A rotating quantum dot: 7 spin-polarized electrons with angular momentum 26 at coupling 4

In the 2D continuum and in oscillator units, 7 spin-polarized electrons have H = Σ (pᵢ² + rᵢ²)/2 + Σ 4/rᵢⱼ, with 21 pairs. Bound the lowest energy E with total angular momentum 26.

Final and intermediate bounds are rounded outwards (lower ones down, upper ones up), with their coefficients rounded in the safe direction. Gaps come from the printed bounds.

1. No repulsion. Angular momentum 26 takes at least 26 quanta, so E ≥ 26 + 7 = 33.

2. A tangent. 1/r is convex in r², so 1/r ≥ 3/(2d) − r²/(2d³) for any d > 0, which leaves a solvable oscillator. The sum of rᵢⱼ² is the particle number times the sum of squared distances from the centre of mass, so only the relative modes soften, to a frequency Ω. Here Ω² = 1 − 28/d³ and the constant is 126/d. The 26 quanta cost 1 each in the centre of mass and Ω < 1 otherwise, so with zero-point motion the oscillators give at least 1 + 32Ω. At and near the optimized d:
d = 3.5: Ω = √(1 − 28/3.5³) ≥ 0.5890 and E ≥ 1 + 32·0.5890 + 126/3.5 ≥ 55.84
d = 3.9: Ω = √(1 − 28/3.9³) ≥ 0.7266 and E ≥ 1 + 32·0.7266 + 126/3.9 ≥ 56.55
d = 4.8: Ω = √(1 − 28/4.8³) ≥ 0.8641 and E ≥ 1 + 32·0.8641 + 126/4.8 ≥ 54.90

3. A determinant. Fill the unit oscillator's orbitals, labelled by right and left circular quanta: (0,0) (1,0) (3,0) (4,0) (5,0) (6,0) (7,0) for all spins parallel. The pair distribution follows from the form factors ⟨a|e^(ik·r)|b⟩, quoted without e^(−x/2), where x = k²/2. Each mode contributes the Laguerre polynomial Lₙ(y) on the diagonal, and the squared modulus (m!/n!)y^(n−m)[Lₘ^(n−m)(y)]² between m < n quanta, with y = x/2.
The diagonal form factors sum to 7 − 13x + 55x²/8 − 35x³/24 + 7x⁴/48 − 7x⁵/960 + x⁶/5760 − x⁷/645120, whose square is 49 − 182x + 1061x²/4 − 1195x³/6 + 16747x⁴/192 − 5747x⁵/240 + 4151x⁶/960 − 8143x⁷/15360 + 14503x⁸/322560 − 20549x⁹/7741440 + 599x¹⁰/5529600 − 11x¹¹/3686400 + 7x¹²/132710400 − x¹³/1857945600 + x¹⁴/416179814400.
Exchange removes the sum of all squared moduli, 7 − 3x + 8x² − 175x³/24 + 145x⁴/32 − 3361x⁵/1920 + 2027x⁶/4608 − 679x⁷/9216 + 2713x⁸/322560 − 731x⁹/1105920 + 5519x¹⁰/154828800 − x¹¹/774144 + 223x¹²/7431782400 − x¹³/2477260800 + x¹⁴/416179814400.
Halving the rest, Σ⟨e^(ik·rᵢⱼ)⟩ = (21 − 179x/2 + 1029x²/8 − 1535x³/16 + 15877x⁴/384 − 2841x⁵/256 + 89489x⁶/46080 − 10517x⁷/46080 + 131x⁸/7168 − 643x⁹/645120 + 3751x¹⁰/103219200 − 131x¹¹/154828800 + 169x¹²/14863564800 − x¹³/14863564800)e^(−x). By Fourier transformation, xʲe^(−x) adds to ⟨rˢ⟩ the Gaussian's value times (−s/2)(1 − s/2)…(j − 1 − s/2).
In Σ⟨1/rᵢⱼ⟩ the powers of x count as 1, 1/2, 3/4, 15/8, … times √(π/2), which gives (21 − 179/4 + 3087/32 − 23025/128 + 555695/2048 − 2684745/8192 + 20671959/65536 − 31582551/131072 + 37934325/262144 − 70340985/1048576 + 1559294451/67108864 − 381197817/67108864 + 3770269503/4294967296 − 557732175/8589934592)·√(π/2) ≤ 8.6611.
Its centre of mass isn't in the ground state, so the determinant is kept whole, with the oscillator energy 33, half of it kinetic.

4. The upper bound. Stretching that state by t gives ⟨H⟩ ≤ 33/(2t²) + 33t²/2 + 34.645/t. At t = 1.23, E ≤ 64.04.

Result: 56.55 ≤ E ≤ 64.04. The gap is 24.1% of the trial energy's rise above step 1, 31.04.

The single tangent and the same determinant at other couplings, with gaps relative to the upper bound's rise above 33:
Coupling 0.8: 38.044 ≤ 1 + 32·√(1 − 5.6/3.4³) + 25.2/3.4 ≤ E ≤ (33/2)(1.05² + 1/1.05²) + 6.92888/1.05 ≤ 39.757, a gap of 25.4%
Coupling 2.4: 47.598 ≤ 1 + 32·√(1 − 16.8/3.6³) + 75.6/3.6 ≤ E ≤ (33/2)(1.15² + 1/1.15²) + 20.78664/1.15 ≤ 52.373, a gap of 24.6%
Coupling 6: 67.09 ≤ 1 + 32·√(1 − 42/4.1³) + 189/4.1 ≤ E ≤ (33/2)(1.33² + 1/1.33²) + 51.9666/1.33 ≤ 77.59, a gap of 23.5%
Coupling 10: 86.43 ≤ 1 + 32·√(1 − 70/4.6³) + 315/4.6 ≤ E ≤ (33/2)(1.5² + 1/1.5²) + 86.611/1.5 ≤ 102.20, a gap of 22.8%
Coupling 20: 128.36 ≤ 1 + 32·√(1 − 140/5.44³) + 630/5.44 ≤ E ≤ (33/2)(1.8² + 1/1.8²) + 173.222/1.8 ≤ 154.79, a gap of 21.7%